Eight impenetrable particles of unequal masses

Point particles of masses 2, 2, 3, 6, 3, 3, 2 and 6 keep that order in a hard box of length 1. H = −Σ(1/mᵢ)∂ᵢ², and ψ vanishes at every contact, so this is a billiard in an 8-simplex. Bound its ground energy E, in units of π².

Bounds are rounded outwards (lower ones down, upper ones up). Percentages come from the printed bounds.

Equal masses m are free fermions with E = 204/m, and adding mass lowers E, so 34 ≤ E ≤ 102.

Let s₀, …, s₈ be the gaps. Their product φ is positive, and its local energy Hφ/φ, whose minimum is a lower bound (Barta), is 1/(s₀s₁) + 1/(s₁s₂) + 2/(3s₂s₃) + 1/(3s₃s₄) + 2/(3s₄s₅) + 2/(3s₅s₆) + 1/(s₆s₇) + 1/(3s₇s₈). Apply AM–GM with the weights (8, 6, 6, 3, 6, 5, 7, 5)/46. The resulting monomial is least at s = (8, 14, 12, 9, 9, 11, 12, 12, 5)/92, so π²E ≥ 8×46³/(5⁵·8⁸·9¹⁸·11¹¹·12⁴²·14²¹·15⁵·16⁸·18¹⁵·30⁵)^(1/46), or E ≥ 42.25.

Dropping the kinetic energy of every (k + 1)-th particle turns it into a wall that may stand anywhere. A block between walls costs e/length², and by Hölder the blocks together cost at least (Σ∛e)³. Unequal blocks are triangles and tetrahedra, certified by finite elements. Their e and all cube roots are rounded down.

k | frozen particles | blocks' masses and e | cost
1 | 1, 3, 5, 7 | (2) 1/2; (6) 1/6; (3) 1/3; (6) 1/6 | (0.793 + 0.550 + 0.693 + 0.550)³ ≥ 17.29
1 | 2, 4, 6, 8 | (2) 1/2; (3) 1/3; (3) 1/3; (2) 1/2 | (0.793 + 0.693 + 0.693 + 0.793)³ ≥ 26.25
2 | 1, 4, 7 | (2, 3) 2.062; (3, 3) 5/3; (6) 1/6 | (1.272 + 1.185 + 0.550)³ ≥ 27.18
2 | 2, 5, 8 | (2) 1/2; (3, 6) 1.214; (3, 2) 2.062 | (0.793 + 1.066 + 1.272)³ ≥ 30.69
2 | 3, 6 | (2, 2) 5/2; (6, 3) 1.214; (2, 6) 1.555 | (1.357 + 1.066 + 1.158)³ ≥ 45.92
3 | 1, 5 | (2, 3, 6) 4.415; (3, 2, 6) 4.358 | (1.640 + 1.633)³ ≥ 35.06
3 | 2, 6 | (2) 1/2; (3, 6, 3) 3.907; (2, 6) 1.555 | (0.793 + 1.575 + 1.158)³ ≥ 43.83
3 | 3, 7 | (2, 2) 5/2; (6, 3, 3) 3.752; (6) 1/6 | (1.357 + 1.553 + 0.550)³ ≥ 41.42
3 | 4, 8 | (2, 2, 3) 6.125; (3, 3, 2) 5.427 | (1.829 + 1.757)³ ≥ 46.11

Each particle moves in k of its k + 1 rows, so E ≥ 17.29 + 26.25 ≥ 43.54, E ≥ (27.18 + 30.69 + 45.92)/2 ≥ 51.89 and E ≥ (35.06 + 43.83 + 41.42 + 46.11)/3 ≥ 55.47. From above, try Πsᵃ, with a power a for each gap.

gap | adjacent Σ1/m | a | Σ(1/m)/(2a − 1) | mean s
s₀ | 1/2 | 5/4 | 1/3 | 3.5/34 = 0.103
s₁ | 1/2 + 1/2 = 1 | 7/4 | 2/5 | 4.5/34 = 0.132
s₂ | 1/2 + 1/3 = 5/6 | 3/2 | 5/12 | 4/34 = 0.118
s₃ | 1/3 + 1/6 = 1/2 | 5/4 | 1/3 | 3.5/34 = 0.103
s₄ | 1/6 + 1/3 = 1/2 | 5/4 | 1/3 | 3.5/34 = 0.103
s₅ | 1/3 + 1/3 = 2/3 | 3/2 | 1/3 | 4/34 = 0.118
s₆ | 1/3 + 1/2 = 5/6 | 3/2 | 5/12 | 4/34 = 0.118
s₇ | 1/2 + 1/6 = 2/3 | 3/2 | 1/3 | 4/34 = 0.118
s₈ | 1/6 | 1 | 1/6 | 3/34 = 0.088

With Σ(2a + 1) = 34 and the fourth column's sum, Dirichlet's integral gives π²E ≤ 33×32×(46/15)/4. A polynomial factor improves on it:

degree | terms | E ≤ | excess over 55.47 | time
0 | 1 | 82.03 | 48% | 7 ms
1 | 9 | 81.09 | 46% | 8 ms
2 | 45 | 75.07 | 35% | 10 ms
3 | 165 | 73.60 | 33% | 60 ms

So 55.47 ≤ E ≤ 73.60, where the lower bound is that of k = 3. The last trial state has the mean gaps (0.104, 0.133, 0.124, 0.105, 0.105, 0.116, 0.123, 0.115, 0.075).